¹⁸O in the p1/2–s1/2–d5/2 shell model with a contact force

¹⁸O is modelled as two protons and four neutrons outside an inert ¹²C core, in the finite basis of the orbits 0p1/2, 1s1/2 and 0d5/2 at ε = 0, 3.1 and 3.9 MeV. They interact only through the contact force −C b³ δ(r₁ − r₂), for oscillator orbitals of length b, with C = 80 MeV for pairs of isospin 0 and 60 MeV for isospin 1. Bound the ground-state energy E, the lowest of 1,270 levels.

Bounds are rounded outwards (lower ones down, upper ones up). Gaps come from the printed numbers, and each set of other percentages is rounded to sum to 100%, counting any unlisted rest.

Diagonal elements of the interaction V, in MeV:
p1/2–p1/2, J = 0, 1: −1.59, −2.12
p1/2–s1/2, J = 0, 1: −2.33, −1.55 (T = 0) and 0, −0.58 (T = 1)
p1/2–d5/2, J = 2, 3: −2.96, −1.69 (T = 0) and 0, −0.95 (T = 1)
s1/2–s1/2, J = 0, 1: −2.44, −3.25
s1/2–d5/2, J = 2, 3: −0.63, −1.59 (T = 0) and −0.71, 0 (T = 1)
d5/2–d5/2, J = 0…5: −3.00, −2.17, −0.69, −1.22, −0.29, −1.90
Between J = 0 pairs in p1/2, s1/2, d5/2, V ≈ [−1.59, −0.87, −1.92; −0.87, −2.44, −1.03; −1.92, −1.03, −3.00].

Average over all determinants of protons (p1/2)², neutrons (p1/2)² (s1/2)². Pair counts times means of the unrounded V, isospin 0 then 1, are 3·(−2.116) + 3·(−1.587) for p1/2–p1/2, 2·(−1.746) + 6·(−0.437) for p1/2–s1/2 and 1·(−2.441) for s1/2–s1/2. With Σε = 6.2, this centroid gives E ≤ −13.46.

H is the sum over 15 pairs of V + (ε₁ + ε₂)/5, whose lowest eigenvalues, with their (J, T), are at least −4.071 (0⁺, 1), −3.350 (1⁺, 0), −2.184 (2⁻, 0) and −1.709 (0⁻, 0). So E ≥ 15·(−4.071) ≥ −61.07. By Yang's bound one pair state holds at most 6·16/(2·20) = 12/5 pairs, so filling the multiplets gives E ≥ (36/5)·(−4.071) + (36/5)·(−3.350) + (3/5)·(−2.184) ≥ −54.75.

Minimizing ⟨H⟩ over two-body density matrices that obey necessary conditions gives a lower bound. Coupled to good angular momentum, the matrix has 30 entries, with ⟨T²⟩ ≥ 2. D, Q and G require ⟨O†O⟩ ≥ 0 for O = aa, a†a† and a†a, and T1 and T2 require ⟨O†O + OO†⟩ ≥ 0 for a†a†a† and a†a†a, in blocks labelled by the rank, parity and isospin of O. Where a row's optimum clearly violates a block not yet imposed, one is named. The last row gives up isospin averaging, to fix exactly Z = 2 valence protons.
conditions | blocks, largest size | E ≥ | gap | violated eigenvalue | time
D | 16, 3 | −61.06 | 1222% | G(1⁺, 0): −2.5 | 20 ms
DQ | 32, 3 | −60.62 | 1210% | G(1⁺, 0): −2.0 | 40 ms
DG | 36, 3 | −19.72 | 74% | T2(1/2⁺, 1/2): −0.17 | 40 ms
DQG | 52, 3 | −19.72 | 74% | T2(1/2⁺, 1/2): −0.17 | 50 ms
+T1 | 75, 8 | −19.47 | 67% | T2(3/2⁻, 1/2): −0.12 | 90 ms
+T2 | 102, 24 | −18.21 | 32% | – | 0.2 s
+sharp Z | 110, 48 | −17.23 | 4.7% | – | 1 s
From above, Hartree–Fock (80 ms) gives −13.46 and diagonalization in the better parity sector (628 states, 30 ms) gives −17.06. So −17.23 ≤ E ≤ −17.06 MeV, with the lower bound from the +sharp Z row, whose own certificate isn't printed. Gaps to that upper bound are shares of 3.60 MeV, the trial state's gain below the centroid.

In the trial state, the DQG certificate's squares make up its gap of 2.66 MeV (G 74%, D 26%). Of its 20 G blocks, these matter most. Listed, from unrounded values, are the lowest eigenvalue at the DQ optimum, the MeV lost if the block is dropped, its squares' value in the trial state, and the main transitions in its leading square.
block | eigenvalue | loss | value | transitions
(1⁺, 0) | −2.00 | 4.9 | 0.11 | 85% d5/2→d5/2, 14% s1/2→s1/2
(2⁻, 0) | −1.33 | 1.0 | 0.07 | 97% d5/2→p1/2
(3⁻, 0) | −1.33 | 1.0 | 0.24 | 83% d5/2→p1/2, 17% p1/2→d5/2
(3⁺, 0) | −1.07 | 0.80 | 0.05 | 88% d5/2→d5/2, 10% d5/2→s1/2
(1⁻, 0) | −1.59 | 0.73 | 0.18 | 79% s1/2→p1/2, 21% p1/2→s1/2
(2⁺, 0) | −1.07 | 0.61 | 0.04 | 74% d5/2→s1/2, 26% s1/2→d5/2
(1⁺, 1) | −0.33 | 0.30 | 0.48 | 48% p1/2→p1/2, 33% s1/2→s1/2, 19% d5/2→d5/2
(0⁺, 1) | 0.60 | 0.12 | 0.33 | 53% s1/2→s1/2, 34% p1/2→p1/2, 13% d5/2→d5/2

The orbits' occupations (uncertified), and the number of pairs in the fullest J = 0 isotriplet, with I the total spin:
optimum | p1/2 | s1/2 | d5/2 | pairs | ⟨I²⟩
DQ | 2.00 | 1.28 | 2.72 | 15.00 | −105.1
DQG | 2.95 | 1.42 | 1.63 | 2.60 | 0.0
+T1 | 3.02 | 1.10 | 1.89 | 2.69 | 0.0
+T2 | 3.30 | 1.10 | 1.60 | 2.72 | 0.3
Hartree–Fock | 4.00 | 2.00 | 0 | 3.00 | 0
diagonalization | 3.49 | 1.02 | 1.49 | 2.80 | 0

With ⟨H⟩ ≤ −17.06 added, the last rung proves that the lowest state has, on average, 3.09 to 3.69 nucleons in p1/2, 0.53 to 1.69 in s1/2 and 0.98 to 2.00 in d5/2. So s1/2 holds at least 0.31 fewer than the 2 of simple filling.